Borromean windows of AAAAAA and its parts, in exponential wells

Particles move in the three-dimensional continuum at zero total momentum, with H = Σkᵢpᵢ² + gΣxᵢⱼ v(rᵢⱼ), p = −i∇ and v(r) = −exp(−r). Here k = ħ²/2m is 1/2 for A, and x is 1 for AA. Like particles are bosons. For AAA, AAAA, AAAAA and AAAAAA, numbered as written, bound the critical g above which H has negative spectrum. Which can be bound while none of their parts is?

Bounds are rounded outwards (lower ones down, upper ones up), which can only narrow a proved window. The table's ratios come from the printed bounds, and are also rounded outwards.

Counting nodes at zero energy shows that p² + gv first binds at g₀ ∈ [1.4457, 1.4458]. So a pair binds at g₀(kᵢ + kⱼ)/x, which is in [1.445, 1.446] for AA.
If the kinetic energy T is at least Σaᵢⱼpᵢⱼ², with each pᵢⱼ conjugate to rᵢⱼ, then H ≥ 0 for g ≤ g₀ min(a/x). The naive shares (kᵢ + kⱼ)/(number of bodies − 1) drop each pair's overall motion, and Hall and Post's (kᵢ + kⱼ)(mᵢ + mⱼ)/Σm do not. Shares and their equations are exact rationals, used unrounded, and decimals of a/x are rounded down. In the other direction, a trial state has negative energy above g = ⟨T⟩/⟨−Σxv⟩.

AAA. For AA, the naive a/x = 1/2 gives 0.722, and Hall and Post's 2/3 gives 0.963. A Gaussian with ⟨r²⟩ ≈ 15.1 has ⟨T⟩ ≤ 0.2987 and ⟨Σxv⟩ ≤ −0.2050, so its energy is negative from g = 1.458.

AAAA. For AA, the naive a/x = 1/3 gives 0.481, and Hall and Post's 1/2 gives 0.722. A Gaussian with ⟨r²⟩ ≈ 15.1 has ⟨T⟩ ≤ 0.4481 and ⟨Σxv⟩ ≤ −0.4100, so its energy is negative from g = 1.093.

AAAAA. For AA, the naive a/x = 1/4 gives 0.361, and Hall and Post's 2/5 gives 0.578. A Gaussian with ⟨r²⟩ ≈ 15.1 has ⟨T⟩ ≤ 0.5974 and ⟨Σxv⟩ ≤ −0.6833, so its energy is negative from g = 0.875.

AAAAAA. For AA, the naive a/x = 1/5 gives 0.289, and Hall and Post's 1/3 gives 0.481. A Gaussian with ⟨r²⟩ ≈ 15.1 has ⟨T⟩ ≤ 0.7468 and ⟨Σxv⟩ ≤ −1.025, so its energy is negative from g = 0.729.

Sums of correlated Gaussians (their number and time in brackets) give upper bounds. The last column is the critical g relative to the g at which one of the cluster's pairs first binds, so it is at most 1.
cluster | critical g ≥ | ≤, small basis | ≤, large basis | ratio
AAA | 0.963 | 1.159 (8, 0.3 s) | 1.156 (32, 3.8 s) | [0.665, 0.800]
AAAA | 0.722 | 0.927 (6, 1.1 s) | 0.925 (28, 25 s) | [0.499, 0.641]
AAAAA | 0.578 | 0.766 (5, 7.6 s) | 0.764 (12, 40 s) | [0.399, 0.529]
AAAAAA | 0.481 | 0.651 (4, 51 s) | 0.650 (7, 151 s) | [0.332, 0.450]
AAA is bound with no bound part for 1.156 < g ≤ 1.445. AAAA is bound with no bound part for 0.925 < g ≤ 0.963. AAAAA has negative spectrum before any pair does, but AAAA is only excluded up to 0.722, so which of them binds first is undecided. AAAAAA has negative spectrum before any pair does, but AAAAA is only excluded up to 0.578, so which of them binds first is undecided.